Bounds on He₅H⁹⁺ (line, R = 1.25 bohr) carried over from other molecules

Two electrons move in the continuum around fixed nuclei: He(1), He(2), He(3), He(4), H and He(5) lie on a line in that order, with spacing R, where R = 1.25. In atomic units Ĥ = h₁ + h₂ + 1/r₁₂, with h = −∇²/2 − 2/r_He(1) − 2/r_He(2) − 2/r_He(3) − 2/r_He(4) − 1/r_H − 2/r_He(5). Energies omit the nuclear repulsion, 2·2/1.25 + 3·4/1.25 + 2/2.5 + 3·4/2.5 + 2/3.75 + 2·4/3.75 + 2/5 + 4/5 + 4/6.25 ≈ 22.907. The point group is C∞v, of whose rotations about the z axis only multiples of 45° are used to sort the states. How well do certified results for other charges and sizes bound the energy E of its lowest singlet and triplet, with no new integral?

Bounds are rounded outwards (lower ones down, upper ones up), with L/κ and its weighted sum rounded down and the cost of missing charge up. Percentages come from the printed numbers.

Let another molecule have the certified lower bound L, and fit on some of these centres when enlarged κ times. Scaling gives κT − ΣZ/r + 1/r₁₂ ≥ L/κ with its charges Z, where T is the kinetic energy. From a library of solved molecules of comparable charge and size, a linear program picks some, with weights w that use no more repulsion than Ĥ has (Σw ≤ 1), and leave a share t = 1 − Σwκ ≥ 0 of T. If charges totalling z are missing once w is rounded down, they and tT are bounded like a hydrogenic atom, which costs z²/t for singlets and 5z²/(8t) for triplets. Then E is at least Σ wL/κ less that cost. Each row names a molecule, its charges and the centres that it is put on, and κ is the first two centres' distance here over that in the molecule (rounded up if irrational).

singlets of diatomics | L | κ | Z at He(1) | Z at He(2) | Z at He(3) | Z at He(4) | Z at H | Z at He(5) | L/κ | w
C₂¹⁰⁺ (6, 6) on He(1), He(2) | −44.857 | 1.25/1.25 = 1 | 6 | 6 | 0 | 0 | 0 | 0 | −44.857 | 0.25
C₂¹⁰⁺ (6, 6) on He(2), He(3) | −44.857 | 1.25/1.25 = 1 | 0 | 6 | 6 | 0 | 0 | 0 | −44.857 | 1/12
C₂¹⁰⁺ (6, 6) on He(3), He(4) | −44.857 | 1.25/1.25 = 1 | 0 | 0 | 6 | 6 | 0 | 0 | −44.857 | 1/6
C₂¹⁰⁺ (6, 6) on H, He(5) | −44.857 | 1.25/1.25 = 1 | 0 | 0 | 0 | 0 | 6 | 6 | −44.857 | 1/6
F₂¹⁶⁺ (9, 9) on He(1), He(3) | −94.620 | 2.5/1.25 = 2 | 9 | 0 | 9 | 0 | 0 | 0 | −47.310 | 1/18
F₂¹⁶⁺ (9, 9) on He(4), He(5) | −94.620 | 2.5/1.25 = 2 | 0 | 0 | 0 | 9 | 0 | 9 | −47.310 | 1/9
weighted sum |  | 1 | 2 | 2 | 2 | 2 | 1 | 2 | −37.7897 | 5/6

No charge is missing, so E ≥ −37.7897.

singlets of up to four centres | L | κ | Z at He(1) | Z at He(2) | Z at He(3) | Z at He(4) | Z at H | Z at He(5) | L/κ | w
C₃¹⁶⁺ (6, 6, 6) on He(1), He(2), He(3) | −56.997 | 1.25/1 = 1.25 | 6 | 6 | 6 | 0 | 0 | 0 | −45.598 | 0.1
Be₄¹⁴⁺ (4, 4, 4, 4) on He(1), He(2), He(4), H | −35.017 | 1.25/0.8 = 1.5625 | 4 | 4 | 0 | 4 | 4 | 0 | −22.411 | 0.056
Be₄¹⁴⁺ (4, 4, 4, 4) on He(2), He(3), H, He(5) | −35.017 | 1.25/0.8 = 1.5625 | 0 | 4 | 4 | 0 | 4 | 4 | −22.411 | 0.121
LiHe₂H⁶⁺ (3, 1, 2, 2) on He(5), H, He(4), He(3) | −9.972 | 1.25/2 = 0.625 | 0 | 0 | 2 | 2 | 1 | 3 | −15.956 | 0.284
LiHe₂H⁶⁺ (3, 2, 1, 2) on He(1), He(2), He(3), He(4) | −10.540 | 1.25/2 = 0.625 | 3 | 2 | 1 | 2 | 0 | 0 | −16.864 | 0.343
Be₂⁶⁺ (4, 4) on He(1), He(5) | −18.805 | 6.25/2.5 = 2.5 | 4 | 0 | 0 | 0 | 0 | 4 | −7.522 | 0.035
F₂¹⁶⁺ (9, 9) on He(4), He(5) | −94.620 | 2.5/1.25 = 2 | 0 | 0 | 0 | 9 | 0 | 9 | −47.310 | 0.057
weighted sum |  | 0.9949375 | 1.993 | 1.994 | 1.995 | 1.991 | 0.992 | 1.989 | −21.8024 | 0.996

With z = 0.007 + 0.006 + 0.005 + 0.009 + 0.008 + 0.011 and t = 0.0050625, E ≥ −21.8024 − 0.4180 = −22.2204.

singlets of up to six centres | L | κ | Z at He(1) | Z at He(2) | Z at He(3) | Z at He(4) | Z at H | Z at He(5) | L/κ | w
He₆¹⁰⁺ (2, 2, 2, 2, 2, 2) on He(1), He(2), He(3), He(4), H, He(5) | −14.572 | 1.25/1.25 = 1 | 2 | 2 | 2 | 2 | 2 | 2 | −14.572 | 1
weighted sum |  | 1 | 2 | 2 | 2 | 2 | 2 | 2 | −14.5720 | 1

No charge is missing (and a surplus only lowers the bound), so E ≥ −14.5720. From above, the library's best singlet trial function for this shape, that of He₄H₂⁸⁺ (2, 2, 2, 2, 1, 1) on He(1), He(2), He(3), He(4), H, He(5), with κ = 1, has T ≤ 3.956, 1/r₁₂ ≤ 0.777 and Σ1/r ≥ 1.136 at He(1), 2.413 at He(2), 2.803 at He(3), 1.800 at He(4), 0.822 at H and 0.525 at He(5), so E ≤ 3.956 + (0.777 − 2·1.136 − 2·2.413 − 2·2.803 − 2·1.800 − 0.822 − 2·0.525) ≤ −13.443.

triplets of diatomics | L | κ | Z at He(1) | Z at He(2) | Z at He(3) | Z at He(4) | Z at H | Z at He(5) | L/κ | w
C₂¹⁰⁺ (6, 6) on He(1), He(2) | −44.837 | 1.25/1.25 = 1 | 6 | 6 | 0 | 0 | 0 | 0 | −44.837 | 0.25
C₂¹⁰⁺ (6, 6) on He(2), He(3) | −44.837 | 1.25/1.25 = 1 | 0 | 6 | 6 | 0 | 0 | 0 | −44.837 | 1/12
C₂¹⁰⁺ (6, 6) on He(3), He(4) | −44.837 | 1.25/1.25 = 1 | 0 | 0 | 6 | 6 | 0 | 0 | −44.837 | 1/6
C₂¹⁰⁺ (6, 6) on H, He(5) | −44.837 | 1.25/1.25 = 1 | 0 | 0 | 0 | 0 | 6 | 6 | −44.837 | 1/6
F₂¹⁶⁺ (9, 9) on He(1), He(3) | −94.619 | 2.5/1.25 = 2 | 9 | 0 | 9 | 0 | 0 | 0 | −47.310 | 1/18
F₂¹⁶⁺ (9, 9) on He(4), He(5) | −94.619 | 2.5/1.25 = 2 | 0 | 0 | 0 | 9 | 0 | 9 | −47.310 | 1/9
weighted sum |  | 1 | 2 | 2 | 2 | 2 | 1 | 2 | −37.7764 | 5/6

No charge is missing, so E ≥ −37.7764.

triplets of up to five centres | L | κ | Z at He(1) | Z at He(2) | Z at He(3) | Z at He(4) | Z at H | Z at He(5) | L/κ | w
C₃¹⁶⁺ (6, 6, 6) on He(1), He(2), He(3) | −56.175 | 1.25/1 = 1.25 | 6 | 6 | 6 | 0 | 0 | 0 | −44.940 | 0.101
C₃¹⁶⁺ (6, 6, 6) on He(2), He(4), He(5) | −56.175 | 2.5/1 = 2.5 | 0 | 6 | 0 | 6 | 0 | 6 | −22.470 | 0.015
Be₄¹⁴⁺ (4, 4, 4, 4) on He(1), He(2), He(4), H | −35.015 | 1.25/0.8 = 1.5625 | 4 | 4 | 0 | 4 | 4 | 0 | −22.410 | 0.127
LiHe₂H⁶⁺ (3, 1, 2, 2) on He(1), He(2), He(3), He(4) | −9.888 | 1.25/2 = 0.625 | 3 | 1 | 2 | 2 | 0 | 0 | −15.821 | 0.186
LiHe₂H⁶⁺ (3, 1, 2, 2) on He(5), H, He(4), He(3) | −9.888 | 1.25/2 = 0.625 | 0 | 0 | 2 | 2 | 1 | 3 | −15.821 | 0.21
Be₄¹⁴⁺ (4, 4, 4, 4) on He(1), He(2), He(3), He(4) | −39.963 | 1.25/0.8 = 1.5625 | 4 | 4 | 4 | 4 | 0 | 0 | −25.577 | 0.08
BeH₄⁶⁺ (4, 1, 1, 1, 1) on He(5), H, He(4), He(3), He(2) | −12.842 | 1.25/1.5 = 5/6 | 0 | 1 | 1 | 1 | 1 | 4 | −15.411 | 0.277
weighted sum |  | 9269/9600 | 1.992 | 1.987 | 1.995 | 1.987 | 0.995 | 1.828 | −20.3022 | 0.996

With z = 0.008 + 0.013 + 0.005 + 0.013 + 0.005 + 0.172 and t = 331/9600, E ≥ −20.3022 − 0.8458 = −21.1480.

triplets of up to six centres | L | κ | Z at He(1) | Z at He(2) | Z at He(3) | Z at He(4) | Z at H | Z at He(5) | L/κ | w
He₆¹⁰⁺ (2, 2, 2, 2, 2, 2) on He(1), He(2), He(3), He(4), H, He(5) | −14.403 | 1.25/1.25 = 1 | 2 | 2 | 2 | 2 | 2 | 2 | −14.403 | 1
weighted sum |  | 1 | 2 | 2 | 2 | 2 | 2 | 2 | −14.4030 | 1

No charge is missing (and a surplus only lowers the bound), so E ≥ −14.4030. From above, the library's best triplet trial function for this shape, that of He₄H₂⁸⁺ (2, 2, 2, 2, 1, 1) on He(1), He(2), He(3), He(4), H, He(5), with κ = 1, has T ≤ 4.461, 1/r₁₂ ≤ 0.518 and Σ1/r ≥ 1.301 at He(1), 2.437 at He(2), 2.307 at He(3), 2.034 at He(4), 0.887 at H and 0.541 at He(5), so E ≤ 4.461 + (0.518 − 2·1.301 − 2·2.437 − 2·2.307 − 2·2.034 − 0.887 − 2·0.541) ≤ −13.148.

Solving this system directly shows the losses. In brackets is each bound's distance from the direct upper bound, relative to the ionization energy (the ion's ground energy, from a separate trial function, less this level's upper bound: −7.185 + 13.458 = 6.273 for ¹Σ⁺, −7.185 + 13.165 = 5.980 for ³Σ⁺):

spin | direct enclosure | direct, without electron repulsion | carried lower bounds | carried upper bound
singlet | [−13.46158, −13.45858] | −14.378 (15%) | −37.7897 (388%), −22.2204 (140%), −14.5720 (18%) | −13.443 (0.25%)
triplet | [−13.16810, −13.16593] | −13.710 (9.1%) | −37.7764 (412%), −21.1480 (133%), −14.4030 (21%) | −13.148 (0.30%)